The Hartree–Fock weight in 4-thiouracil, from energy moments

4-Thiouracil, C₄H₄N₂OS, is the planar ring NH–C(O)–NH–C(S)–CH–CH, numbered 1 to 6 in that order, with O7 on C2 and S8 on C4. The ring atoms lie on a circle in the yz plane, with z pointing from its centre to N1 and numbers increasing from +z towards +y, and outside bonds are radial. It has N1–C2 = 1.39, C2–N3 = 1.39, N3–C4 = 1.38, C4–C5 = 1.45, C5–C6 = 1.36, C6–N1 = 1.37, C2–O7 = 1.22, C4–S8 = 1.66, N–H = 1.01 and C–H = 1.09 Å. Ĥ is the Coulomb Hamiltonian of 10 π electrons (56 more are frozen) in 8 orbitals: π₁² π₂² π₃² π₄² π₅² of Hartree–Fock (RHF) in cc-pVDZ, and the 3 virtual π combinations closest to the STO-3G space. Its rounded integrals define a finite-basis problem, not the continuum one. Energies are in mEh, with totals counted from E(RHF) = −735.142 Eh. The Fock levels are π₁ −666 (28% on C2), π₂ −538 (37% each on N1 and N3), π₃ −516 (40% on O7), π₄ −391, π₅ −322 (58% on S8), π₆ 137 (35% on C4), π₇ 228 (44% on C2) and π₈ 359 (23% on C5). Percentages are uncertified weights of orbitals on atoms and, below, of vectors in excitations i → a of the RHF determinant (only the largest are listed).

ψ is the lowest of 1176 ¹A′ states (in Cs), with energy E₀. Bound w = |⟨Φ|ψ⟩|², for the RHF determinant Φ, from its Lanczos coefficients a_k (diagonal) and b_k, which encode its energy moments, and a sharp floor under the second level. Bounds are rounded outwards. Widths are taken from the printed bounds; other table entries, intermediate steps and diagnostics use unrounded values.

As exceptions, (V/D)², the share of the variance and the share of the slack come from the printed numbers.

The second ¹A′ level (79% π₅ → π₆), rounded down, is β = 190. A verified Cholesky factorization of Ĥ − β plus a rank-one term proves that only ψ lies below it (this step needs the whole matrix, and is not timed below). So w is Φ's whole weight below 190. These are the heaviest excitations in ψ, each with the norm V and mean energy D of its part of ĤΦ, and the first-order weight (V/D)² (all uncertified):
excitation | coupling V | energy D | (V/D)² | weight in ψ
π₅² → π₆² | 57 | 582 | 0.0096 | 0.0097
π₄ π₅ → π₆ π₈ | 53 | 910 | 0.0034 | 0.0056
π₃ π₄ → π₇ π₈ | 66 | 1231 | 0.0029 | 0.0049
π₃² → π₇² | 65 | 1027 | 0.0040 | 0.0041
π₄² → π₇² | 48 | 850 | 0.0032 | 0.0033

Their V² make up 32% of the variance, b₁² = 230.96². With a₁ = 0, Cantelli's inequality gives w ≥ 190²/(190² + 230.96²) ≈ 0.403. Next, a₂ = 981.09, so the Ritz values are 490.545 ∓ √(490.545² + 230.96²) = −51.65 and 1032.74. As E₀ is below the first, averaging (Ĥ − 1032.74)² in Φ gives w ≤ (230.96² + 1032.74²)/1084.39² ≈ 0.953 (Gauss). For the other side, the pivots of the Lanczos matrix minus β start from d₁ = −190, with d₂ = 981.09 − 190 + 230.96²/190 = 1071.8. Closing the chain with a* = β + b₂²/d₂ = 190 + 405.82²/1071.8 = 343.7 makes β an eigenvalue, with the levels −79.5, 190 and 1214.2 (Gauss–Radau) and the lowest eigenvector (1, −0.3440, 0.3300). No spectrum with these moments has less weight below β (Chebyshev–Markov–Stieltjes), so w ≥ 1/(1 + 0.3440² + 0.3300²) ≈ 0.814.

Repeating this for 10 steps (4 ms to find a_k and b_k), the lowest levels also enclose E₀ (Lehmann, Ritz). The last column uses the uncertified w = 0.92647:
k | a_k | b_k | d_k | a* | E₀ ≥ | E₀ ≤ | w ≥ | w ≤ | width/(1 − w)
1 | 0 | 231 | −190 | −91 | −280.8 | 0 | 0.403 | 1 | 8.1
2 | 981 | 406 | 1072 | 344 | −79.5 | −51.6 | 0.814 | 0.953 | 1.9
3 | 1452 | 675 | 1109 | 600 | −63.1 | −57.3 | 0.900 | 0.938 | 0.52
4 | 1635 | 825 | 1035 | 847 | −60.5 | −58.7 | 0.918 | 0.933 | 0.20
5 | 2015 | 976 | 1168 | 1006 | −59.81 | −59.23 | 0.9239 | 0.9296 | 0.078
6 | 1992 | 1046 | 986 | 1300 | −59.65 | −59.41 | 0.9255 | 0.9282 | 0.037
7 | 2281 | 1056 | 981 | 1328 | −59.594 | −59.503 | 0.9261 | 0.9274 | 0.018
8 | 2269 | 1035 | 941 | 1329 | −59.576 | −59.541 | 0.92634 | 0.92687 | 0.0072
9 | 2299 | 1127 | 970 | 1499 | −59.570 | −59.555 | 0.92643 | 0.92666 | 0.0031
10 | 2257 | 1063 | 758 | 1680 | −59.5680 | −59.5630 | 0.926455 | 0.926547 | 0.0013

At k = 3, 70% of the slack is in the lower bound, whose spectrum puts 0.052 at 190. The true second level has 0.0063, and the heaviest excited levels have 0.0063 at 191 (79% π₅ → π₆), 0.0042 at 642 (7.0% π₂ π₃ → π₆ π₇) and 0.0043 at 1060 (9.5% π₁ π₃ → π₇²), uncertified. Lowering β to 65 or −10 would leave w ≥ 0.822 or 0.509. Knowing E₀ = −59.57 would give Eckart's w ≥ 190/249.57 ≈ 0.761, and Gordon's w ≤ 1/(1 + (59.57/230.96)²) ≈ 0.938, and then [0.909, 0.931] at k = 2, [0.9229, 0.9280] at k = 3 and [0.9255, 0.9272] at k = 4.